A sum of squares for an Anderson impurity model on a star with three arms

The operator cᵢσ removes an electron of spin σ, with nᵢσ = c†ᵢσcᵢσ and nᵢ = nᵢ↑ + nᵢ↓. Summing over both spins, over all sites and over the bonds 1–2, 1–3, 1–4, H = −Σ t(c†ᵢσcⱼσ + h.c.) + Σ U nᵢ↑nᵢ↓ + Σ ε nᵢ. There are N particles. Enclose the lowest eigenvalue E₀ for
  (a) t = 2; U = 2 on site 1 and 0 elsewhere; ε = −3 on site 1 and 0 elsewhere; N = 2
  (b) t = 3; U = 8 on site 1 and 0 elsewhere; ε = −4 on site 1 and 0 elsewhere; N = 4

Bounds are rounded outwards (lower ones down, upper ones up). Unless stated otherwise, percentages come from the rounded numbers as printed.

(a) The aim is to write the energy as a constant plus squares A†A, whose means cannot be negative. H is unchanged by complex conjugation, ↑ ↔ ↓ and the site permutations (2 3 4) and (2 3). Average the ground state over the group that these generate, and write ≃ between operators that then have equal means. Then H ≃ −6n₁↑ − 24c†₁↑c₂↑ + 2n₁↑n₁↓. Take
  A₁ = 7c₁↑ − 5c₃↑ − 10c₄↑ + n₁↓c₁↑
    A₁†A₁ = 49n₁↑ + 25n₃↑ + 100n₄↑ + 15n₁↑n₁↓ − (35c†₁↑c₃↑ + 70c†₁↑c₄↑ − 50c†₃↑c₄↑ + 5n₁↓c†₁↑c₃↑ + 10n₁↓c†₁↑c₄↑ + h.c.) ≃ 49n₁↑ + 125n₂↑ − 210c†₁↑c₂↑ + 100c†₂↑c₃↑ + 15n₁↑n₁↓ − 30n₁↑c†₁↓c₂↓
  A₂ = 9c†₁↑ + 3c†₂↑ + 4c†₃↑ + 3c†₄↑ − n₁↓c†₁↑
    A₂†A₂ = 115 − 81n₁↑ − 17n₁↓ − 9n₂↑ − 16n₃↑ − 9n₄↑ + 17n₁↑n₁↓ − (27c†₁↑c₂↑ + 36c†₁↑c₃↑ + 27c†₁↑c₄↑ + 12c†₂↑c₃↑ + 9c†₂↑c₄↑ + 12c†₃↑c₄↑ − 3n₁↓c†₁↑c₂↑ − 4n₁↓c†₁↑c₃↑ − 3n₁↓c†₁↑c₄↑ + h.c.) ≃ 115 − 98n₁↑ − 34n₂↑ − 180c†₁↑c₂↑ − 66c†₂↑c₃↑ + 17n₁↑n₁↓ + 20n₁↑c†₁↓c₂↓
  (Σn − 2) ≃ −2 + 2n₁↑ + 6n₂↑, whose mean is 0
Let W = 2A₁†A₁ + 3A₂†A₂ − 25(Σn − 2), and compare it with the energy term by term:
operator | coefficient in W | in 40H
c†₁↑c₂↑ | 2·(−210) + 3·(−180) = −960 | −960
n₁↑n₁↓ | 2·15 + 3·17 = 81 | 80
n₁↑ | 2·49 + 3·(−98) − 25·2 = −246 | −240
n₂↑ | 2·125 + 3·(−34) − 25·6 = −2 | 0
c†₂↑c₃↑ | 2·100 + 3·(−66) = 2 | 0
n₁↑c†₁↓c₂↓ | 2·(−30) + 3·20 = 0 | 0
1 | 3·115 − 25·(−2) = 395 | 0
So 40H ≃ W − 395 + 6n₁↑ + 2n₂↑ − 2c†₂↑c₃↑ − n₁↑n₁↓. As ⟨W⟩ ≥ 0 and products of n's have means in [0, 1] and the other terms in [−½, ½], E₀ ≥ (−395 − 1 − 1)/40 = −9.925.

For an upper bound, fill the orbital (2, 1, 1, 1) with both spins. Then γᵢⱼ = ⟨c†ᵢcⱼ⟩ for one spin is the sum of vᵢvⱼ/|v|² over the orbitals v, so γ₁₁ = 4/7, γ₂₂ = γ₃₃ = γ₄₄ = 1/7, γ₁₂ = γ₁₃ = γ₁₄ = 2/7. By Wick's theorem, ⟨nᵢnⱼ⟩ = γᵢᵢγⱼⱼ − γᵢⱼ², without the last term for opposite spins, so ⟨n₁↑n₁↓⟩ = 16/49. This gives −24·(2/7) = −48/7 from the hopping, 2·(16/49) = 32/49 from the interaction and −6·(4/7) = −24/7 from the site terms. So ⟨H⟩ = −472/49 ≤ −9.6326.

Hence −9.925 ≤ E₀ ≤ −9.6326, a gap of 4.3% of the energy that the trial state gains by hopping (6.857). Numerically (uncertified) E₀ ≈ −9.6924, so the lower bound has 80% of the slack. Of the unrounded lower bound's slack in the ground state, in shares rounded to add up, the squares in turn hold 10%, 33%, and the leftover terms 57%.

(b) Average as before. Then H ≃ −8n₁↑ − 36c†₁↑c₂↑ + 8n₁↑n₁↓. Take
  A₁ = 4c₁↑ − 3c₂↑ − 3c₃↑ − 3c₄↑ + 2n₁↓c₁↑
    A₁†A₁ = 16n₁↑ + 9n₂↑ + 9n₃↑ + 9n₄↑ + 20n₁↑n₁↓ − (12c†₁↑c₂↑ + 12c†₁↑c₃↑ + 12c†₁↑c₄↑ − 9c†₂↑c₃↑ − 9c†₂↑c₄↑ − 9c†₃↑c₄↑ + 6n₁↓c†₁↑c₂↑ + 6n₁↓c†₁↑c₃↑ + 6n₁↓c†₁↑c₄↑ + h.c.) ≃ 16n₁↑ + 27n₂↑ − 72c†₁↑c₂↑ + 54c†₂↑c₃↑ + 20n₁↑n₁↓ − 36n₁↑c†₁↓c₂↓
  A₂ = 6c†₁↑ + 3c†₂↑ + 3c†₃↑ + 3c†₄↑ − 2n₁↓c†₁↑
    A₂†A₂ = 63 − 36n₁↑ − 20n₁↓ − 9n₂↑ − 9n₃↑ − 9n₄↑ + 20n₁↑n₁↓ − (18c†₁↑c₂↑ + 18c†₁↑c₃↑ + 18c†₁↑c₄↑ + 9c†₂↑c₃↑ + 9c†₂↑c₄↑ + 9c†₃↑c₄↑ − 6n₁↓c†₁↑c₂↑ − 6n₁↓c†₁↑c₃↑ − 6n₁↓c†₁↑c₄↑ + h.c.) ≃ 63 − 56n₁↑ − 27n₂↑ − 108c†₁↑c₂↑ − 54c†₂↑c₃↑ + 20n₁↑n₁↓ + 36n₁↑c†₁↓c₂↓
Let W = A₁†A₁ + A₂†A₂:
operator | in W | in 5H
c†₁↑c₂↑ | −72 − 108 = −180 | −180
n₁↑n₁↓ | 20 + 20 = 40 | 40
n₁↑ | 16 − 56 = −40 | −40
n₂↑ | 27 − 27 = 0 | 0
c†₂↑c₃↑ | 54 − 54 = 0 | 0
n₁↑c†₁↓c₂↓ | −36 + 36 = 0 | 0
1 | 63 | 0
So 5H ≃ W − 63. As ⟨W⟩ ≥ 0, E₀ ≥ −63/5 = −12.6.

For an upper bound, fill the orthogonal orbitals (1, −1, 3, 0) and (3, 3, 0, 2) with both spins. Then γ₁₁ = γ₂₂ = 1/2, γ₃₃ = 9/11, γ₄₄ = 2/11, γ₁₂ = 7/22, γ₁₃ = γ₁₄ = 3/11. By Wick's theorem, ⟨n₁↑n₁↓⟩ = 1/4. This gives −12·(7/22) − 24·(3/11) = −114/11 from the hopping, 8·(1/4) = 2 from the interaction and −8·(1/2) = −4 from the site terms. So ⟨H⟩ = −136/11 ≤ −12.3636.

Hence −12.6 ≤ E₀ ≤ −12.3636, a gap of 2.3% of the energy that the trial state gains by hopping (10.364). Numerically E₀ ≈ −12.5830, so the upper bound has 93% of the slack. The squares hold 50%, 50%.